A ring of 18 squares around 1/2 of a flux quantum

A · · · · · ·
B C D E F G ·
H I ○ J K L M
N O P Q R · ·

A flux f = 1/2 threads the hole ○, and the lettered unit squares are field-free, with Neumann walls. Bound the lowest eigenvalue λ₁ of the continuum magnetic Laplacian.

Bounds, including those on the difference between two levels, are rounded outwards (lower ones down, upper ones up). Gaps and that difference come from the printed bounds.

For an upper bound, let ψ have constant modulus, and let its phase change only across the strips from the hole to the outside: D and P of length 1; HI of length 2; JKLM of length 4. They add like resistors, to Σ1/length = 11/4, so λ₁ ≤ π²/(18×11/4) ≤ 0.200.

From below, split ψ into its means on the squares and a remainder, which costs at least π². That gives 1/λ₁ ≤ 1/a + 1/π², where a is the lowest level of the squares' graph Laplacian, with the phase π on OP. Less 0.0628, that matrix has these Gaussian pivots:

square | neighbours | diagonal | pivot
A | B | 0.9372 | 0.937
B | A C H | 2.9372 | 1.870
C | B D I | 2.9372 | 2.402
D | C E | 1.9372 | 1.521
E | D F J | 2.9372 | 2.280
F | E G K | 2.9372 | 2.499
G | F L | 1.9372 | 1.537
H | B I N | 2.9372 | 2.239
I | C H O | 2.9372 | 1.607
J | E K Q | 2.9372 | 2.376
K | F J L R | 3.9372 | 2.790
L | G K M | 2.9372 | 1.650
M | L | 0.9372 | 0.331
N | H O | 1.9372 | 1.262
O | I N P | 2.9372 | 0.777
P | O Q | 1.9372 | 0.651
Q | J P R | 2.9372 | 1.417
R | K Q | 1.9372 | 0.0012

All 18 are positive, so a > 0.0628 and λ₁ ≥ 0.0624. On Crouzeix–Raviart triangles of diameter h:

h | edges | Liu's bound | linear Ritz | gap/Ritz | time
1 | 121 | 0.0679 | 0.0833 | 18% | 10 ms
1/2 | 458 | 0.0718 | 0.0780 | 7.9% | 20 ms
1/4 | 1780 | 0.0735 | 0.0760 | 3.3% | 40 ms
1/8 | 7016 | 0.07424 | 0.07522 | 1.3% | 0.2 s

Given Liu's bound on a higher level, Lehmann–Goerisch with quartic elements encloses two.

f | graph bound | given | λ₁ | λ₂ | strips' bound
1/12 | 0.00227 | λ₃ ≥ 0.608 | 0.002797 to 0.002798 | 0.1824 to 0.1826 | π²/1782 ≤ 0.00554
1/6 | 0.00903 | λ₃ ≥ 0.601 | 0.01104 to 0.01105 | 0.1727 to 0.1728 | 2π²/891 ≤ 0.0222
1/4 | 0.0198 | λ₃ ≥ 0.592 | 0.02427 to 0.02428 | 0.1574 to 0.1575 | π²/198 ≤ 0.0499
1/3 | 0.0342 | λ₃ ≥ 0.584 | 0.04163 to 0.04164 | 0.1379 to 0.1380 | 8π²/891 ≤ 0.0887
5/12 | 0.0508 | λ₃ ≥ 0.578 | 0.06132 to 0.06133 | 0.1166 to 0.1167 | 25π²/1782 ≤ 0.139
1/2 | 0.0624 | λ₃ ≥ 0.576 | 0.07472 to 0.07473 | 0.1026 to 0.1027 | 2π²/99 ≤ 0.200

At f = 1/2 they avoid crossing by 0.0278 to 0.0280, and the lower quartic state has these probabilities, in percent and uncertified:

 0.6    ·    ·    ·    ·    ·    ·
 0.4  1.0  3.4  7.3 10.6 12.8    ·
 0.1  0.2    ○  7.5 10.2 13.0 15.0
<0.1  0.2  2.3  6.3  9.1    ·    ·